The saturation field of the spin-1 Heisenberg two-leg ladder with single-ion anisotropy

Each cell n ∈ ℤ has spins aₙ and bₙ of length 1 (ħ = 1), and

H = H₀ − h Sᶻ_total, with H₀ = Σₙ [aₙ·aₙ₊₁ + bₙ·bₙ₊₁ + aₙ·bₙ + 0.5 [(aᶻₙ)² + (bᶻₙ)²]].

Bracket h_sat, the least h at which the polarized state is a ground state.

Upper bounds are rounded up, after adding a tiny safety margin.

The polarized state has ⟨H₀⟩ = 3 × 1 + 2 × 0.5 × 1 = 4 per cell. A magnon (one spin lowered by a step) of momentum k costs an eigenvalue of h + T, where the Hermitian matrix T has

T_aa = −3.5 + 2 cos k, T_bb = −3.5 + 2 cos k, T_ab = 1.

With u = cos k, det(h + T) = (h + 2u − 4.5)(h + 2u − 2.5). This is (h − 2.5)(h − 0.5) at k = 0 and (h − 6.5)(h − 4.5) at k = π. Over all k, the largest root in h occurs at k = π. Below it a magnon lowers the energy, so h_sat ≥ h₁ = 6.5, where det(h + T) = 4(u + 1)(u + 2).

For each spin let ν = s − Sᶻ and β = S⁺/√(2s). Then, summing the quadratic form over sites, H = const + β†(h + T)β + V, with

V = Σₙ [ν(aₙ)ν(aₙ₊₁) + ν(bₙ)ν(bₙ₊₁) + ν(aₙ)ν(bₙ) + (h − 2.5) ν(aₙ)(ν(aₙ) − 1)/2 + (h − 2.5) ν(bₙ)(ν(bₙ) − 1)/2].

At h = 6.5, with |A|² = A†A, β†(h + T)β = Σₙ [(1/2) |a⁺ₙ + a⁺ₙ₊₁|² + (1/2) |b⁺ₙ + b⁺ₙ₊₁|² + (1/2) |a⁺ₙ + b⁺ₙ|²]. Every part is nonnegative at h₁, so h_sat = h₁ exactly.

For comparison, H is the sum of the translates of

K = a₁·a₂ + b₁·b₂ + (1/2) (a₁·b₁ + a₂·b₂) + (1/4) [(aᶻ₁)² + (aᶻ₂)² + (bᶻ₁)² + (bᶻ₂)²] − h[(1/2) (aᶻ₁ + aᶻ₂ + bᶻ₁ + bᶻ₂)],

whose polarized state lies below all its states with 1, 2, 3 and 4 magnons beyond h ≈ 6.50000, 5.738, 4.874 and 4.008 respectively (no larger number needs more than the highest of these), so h_sat ≤ 6.50001.

With coupling g on (aᶻₙ)² + (bᶻₙ)², the cluster a₁…b₃ confirms each h₁ as h_sat to 0.00001:

g | h₁ | reached at
−0.5 | 5.5 | k = π
0.25 | 6.25 | k = π
0.75 | 6.75 | k = π
1 | 7 | k = π
1.5 | 7.5 | k = π
2 | 8 | k = π